Rydberg blockade on a 10-site patch of the maple-leaf lattice, at detuning Δ = −1

10 atoms sit on a triangular grid of spacing 1 (dots are empty):
 1   2   3
   .   4
 .   5   6
   7   8
 .   9  10
A radius of 1.9 blockades 23 pairs: 1–2, 1–4, 2–3, 2–4, 2–5, 3–4, 3–6, 4–5, 4–6, 4–8, 5–6, 5–7, 5–8, 5–9, 6–7, 6–8, 6–10, 7–8, 7–9, 7–10, 8–9, 8–10, 9–10. No such pair may be doubly excited. In units of half the Rabi frequency, H = −Σ σˣᵢ − Δk on the allowed configurations, where k counts excited atoms and Δ = −1. Bound the lowest energy E₀.

Bounds, including those on Hψ/ψ, ⟨k⟩ and the cliques' levels, are rounded outwards (lower ones down, upper ones up). Widths come from the printed bounds.

Keeping the blockade only inside the cliques {1}, {2,4,5}, {3,6}, {7,8,9,10} enlarges the space, which can only lower the energy. Each clique is then a superatom whose drive grows as √size, with lowest level −(−1 + √(1 + 4×4))/2 > −1.562, −(−1 + √(1 + 4×3))/2 > −1.303, −(−1 + √(1 + 4×2))/2 = −1 and −(−1 + √(1 + 4×1))/2 > −0.619, so E₀ ≥ −1.562 − 1.303 − 1 − 0.619 = −4.484.

Off-diagonal elements are ≤ 0, so E₀ ≥ min Hψ/ψ for any ψ > 0 (Barta). The N(k) configurations with k excitations leave at most F(k) atoms free to be excited. Take ψ = 0.46ᵏ. Then Hψ/ψ (last column) is lowest for an excited set that leaves the most free:
k | N | such a set | its free atoms | F | −k/0.46 + k − 0.46F ≥
0 | 1 | {} | {1…10} | 10 | −4.6
1 | 10 | {1} | {3,5…10} | 7 | −4.4
2 | 22 | {1,3} | {5,7,8,9,10} | 5 | −4.65
3 | 9 | {1,3,5} | {10} | 1 | −3.99
4 | 1 | {1,3,5,10} | {} | 0 | −4.7
So this ψ gives E₀ ≥ −4.70. From above, ψ = 0.4ᵏ weights the rows by N×0.16ᵏ ≈ 1, 1.60, 0.563, 0.0369, 0.000655. The unrounded weights give ⟨k⟩ ≥ 0.887, so E₀ ≤ −(−1 + 2/0.4)⟨k⟩ ≤ −3.54.

Now let ψ be any function of k. Barta gives E₀ ≥ −4.48 if every ratio r(k) = ψ(k+1)/ψ(k) has F(k)r(k) ≤ 4.48 + k − k/r(k−1). Rounding each down:
  r(0) = 4.48/10 → 0.448
  r(1) = (4.48 + 1 − 1/0.448)/7 → 0.463
  r(2) = (4.48 + 2 − 2/0.463)/5 → 0.432
  r(3) = (4.48 + 3 − 3/0.432)/1 → 0.535
and finally 4.48 + 4 − 4/0.535 ≈ 1.0 ≥ 0. This is a tridiagonal eigenproblem with squared off-diagonals (k+1)F(k) = 10, 14, 15, 4. Rayleigh's upper bound replaces F(k) by its mean (k+1)N(k+1)/N(k), giving 10, 2²×22/10 ≈ 8.80, 3²×9/22 ≈ 3.68, 4²×1/9 ≈ 1.78.

Or each excited atom brings its own factor:
atoms | neighbours | factor | true occupation ≈
1 | 1: {2,4} | 0.54 | 0.18
3 | 3: {2,4,6} | 0.54 | 0.15
2 | 2: {1,3,4,5} | 0.42 | 0.07
9 | 9: {5,7,8,10} | 0.42 | 0.09
10 | 10: {6,7,8,9} | 0.45 | 0.10
7 | 7: {5,6,8,9,10} | 0.32 | 0.07
4 | 4: {1,2,3,5,6,8} | 0.32 | 0.04
5 | 5: {2,4,6,7,8,9} | 0.45 | 0.07
6 | 6: {3,4,5,7,8,10} | 0.42 | 0.06
8 | 8: {4,5,6,7,9,10} | 0.29 | 0.05
Of the 43 configurations, none is worse than the first of these three:
  {4,7} excited, none free: 2 − 2/0.32 ≥ −4.250
  none excited, all free: −2×0.54 − 3×0.42 − 2×0.32 − 2×0.45 − 0.29 ≥ −4.170
  {1,3,8} excited, none free: 3 − 2/0.54 − 1/0.29 ≥ −4.152
So E₀ ≥ −4.250, against −4.70 with one factor.

Barta's and Rayleigh's bounds, each optimized separately, with parameters counted after symmetry and widths relative to the 3.6252 that driving provably gains:
  ψ(k), from the two tridiagonal eigenvalues (4 parameters): [−4.4713, −3.5677], 25%
  a factor per excited atom (10 parameters): [−4.1685, −3.6161], 15%
  × a function of k (13 parameters): [−3.8021, −3.6199], 5.0%
  × a factor per free atom (21 parameters): [−3.6396, −3.6251], 0.40%
  × pair factors at distance 2 in the blockade graph (34 parameters): [−3.6310, −3.6252], 0.16%
  eigenvector (all 43 configurations): [−3.6253, −3.6252]

Eigenvectors also give E₀ ≥ −3.4131 at Δ = −1.25 and −3.86 at −0.75. By concavity in Δ, the ground state's ⟨k⟩ lies between 4(3.6252 − 3.4131) = 0.8484 and 4(3.86 − 3.6252) = 0.9392.